The two lowest ³S levels of Ar¹⁴⁺, by Lehmann's method

Ar¹⁴⁺ has four electrons around a clamped point nucleus of charge Z = 18. In the continuum, H = Σᵢ(pᵢ²/2 − 18/rᵢ) + Σᵢ<ⱼ 1/rᵢⱼ hartree. The sector ³S has spin 1, L = 0 and even parity, with multiplets at E₁ ≤ E₂ ≤ …. Enclose E₁ and E₂.

Bounds and ranges are rounded outwards (lower ends down, upper ends up), with c and η rounded up. Gaps and the last table's ranges come from the printed numbers.

For a large nuclear charge Z, first-order perturbation theory gives:
order as Z → ∞ | configuration | energy | at Z = 18
1 | 97.5% 1s²2s3s and 2.5% 1s²2p3p | −(85/72)Z² + 1.2900Z | −359.28
2 | 97.5% 1s²2p3p and 2.5% 1s²2s3s | −(85/72)Z² + 1.3992Z | −357.31
3 | 99.1% 1s²2s4s and 0.9% 1s²2p4p | −(37/32)Z² + 1.1839Z | −353.31

Lehmann's method needs a proved count of the ³S levels below some ρ. Bazley's inequality 1/r₁₂ ≥ P(P r₁₂ P)⁻¹P gives solvable Hamiltonians below H, where P projects on pairs from a set of hydrogenic and compact Slater-type orbitals. All omitted orbitals of each l are lowered to the first of them (marked ≥) and feel no repulsion, so the lowest state that uses one is infinitely degenerate, and caps every bound.
orbitals | states | cap (core + omitted orbitals) | E₁ ≥ | E₂ ≥ | E₃ ≥
no repulsion | – | – | −382.5 | −382.5 | −374.625
1s–4s, 2p–4p | 120 | ²S + ≥5s at −356.264 | −363.655 | −362.154 | −357.490
1s–4s, 2p–4p + 5 compact | 1155 | ²S + ≥5s at −353.549 | −360.753 | −359.298 | −354.724
1s–5s, 2p–4p + 9 compact | 4230 | ²P° + ≥5p at −352.265 | −360.438 | −358.930 | −354.396
1s–5s, 2p–4p + 25 compact | 68426 | ²P° + ≥5p at −352.003 | −360.149 | −358.548 | −354.118

From above, 500 Gaussians exp(−Σ aᵢⱼ rᵢ·rⱼ), projected on ³S, give E₁ ≤ −359.9601 and E₂ ≤ −358.237. E₁ and E₂ are at least 1.4 apart; E₂ and E₃ are at least 4.1 apart. So exactly two levels lie below ρ = −354.118.

If (H − x)(H − ρ)/(H + c) is negative on a j-dimensional trial space, with H + c > 0, at least j levels lie between x and ρ. For normalized Ritz vectors ψᵢ with values Uᵢ, the inverse is needed only on Rᵢ = (H − Uᵢ)ψᵢ, and only from above (Goerisch). Split H into kinetic and potential energy, T + V. In this sector H ≥ −360.149, so a dilation gives 0.89T + V ≥ −360.149/0.89. Hence H + c ≥ 0.11(T + 40) for c = 409.1 ≥ 0.11 × 40 + 360.149/0.89. Heat kernels then give a matrix η ≥ ⟨Rᵢ,(T + 40)⁻¹Rⱼ⟩. As (ρ + c)/0.11 ≤ 500, level i loses about 500ηᵢᵢ/(ρ − Uᵢ) while that is well below the spacings. Otherwise a higher vector's loss can drag down the levels beneath it. The proved bounds solve the whole 2×2 problem, in ball arithmetic.
15 Gaussians (2.2 s): U = −359.591, −353.434. The last isn't below ρ, so this count gives no lower bound.
50 Gaussians (7.7 s):
  U₁ = −359.900, ‖R₁‖² = 8240, η₁₁ = 0.0520, proved E₁ ≥ −369.56
  U₂ = −358.077, ‖R₂‖² = 11400, η₂₂ = 0.116, proved E₂ ≥ −363.87
180 Gaussians (66 s):
  U₁ = −359.955, ‖R₁‖² = 2500, loss ≈ 500 × 0.00423/5.84 = 0.36, proved E₁ ≥ −360.324
  U₂ = −358.228, ‖R₂‖² = 2770, loss ≈ 500 × 0.00991/4.11 = 1.2, proved E₂ ≥ −359.40
500 Gaussians (520 s):
  U₁ = −359.9601, ‖R₁‖² = 700, loss ≈ 500 × 3.67×10⁻⁴/5.84 = 0.031, proved E₁ ≥ −359.9916
  U₂ = −358.237, ‖R₂‖² = 741, loss ≈ 500 × 0.00102/4.12 = 0.12, proved E₂ ≥ −358.361

Lower bounds with 500 Gaussians, and gaps relative to binding energies of about 13.5 and 11.7:
method | E₁ | E₂
comparison Hamiltonian | −360.149 (1.4%) | −358.548 (2.7%)
Lehmann without the weight 1/(H + c) | −539 (1300%) | −480 (1000%)
one vector, ρ = the next comparison level | −360.077 (0.87%) | −358.361 (1.1%)
one vector, ρ = the bound just proved for the level above | −360.064 (0.77%) | −358.361 (1.1%)
both vectors together | −359.9916 (0.23%) | −358.361 (1.1%)
For E₁, moving ρ from −358.548 to −354.118 by including the higher vector narrows the gap by a factor of 3.7.

The ³S continuum starts at the lowest ²S level of Ar¹⁵⁺, which a separate calculation puts in [−346.500, −346.498]. The best enclosures follow, with each binding energy also written as 112.5/ν². The last two columns are the trial states', and uncertified.
i | Eᵢ | Eᵢ − E₁ | binding | ν | ⟨Σrᵢ⟩ | repulsion
1 | [−359.9916, −359.9601] | 0 | [13.460, 13.494] | [2.8873, 2.8911] | 1.37 | 21.86
2 | [−358.361, −358.237] | [1.59, 1.76] | [11.73, 11.87] | [3.078, 3.097] | 1.29 | 23.33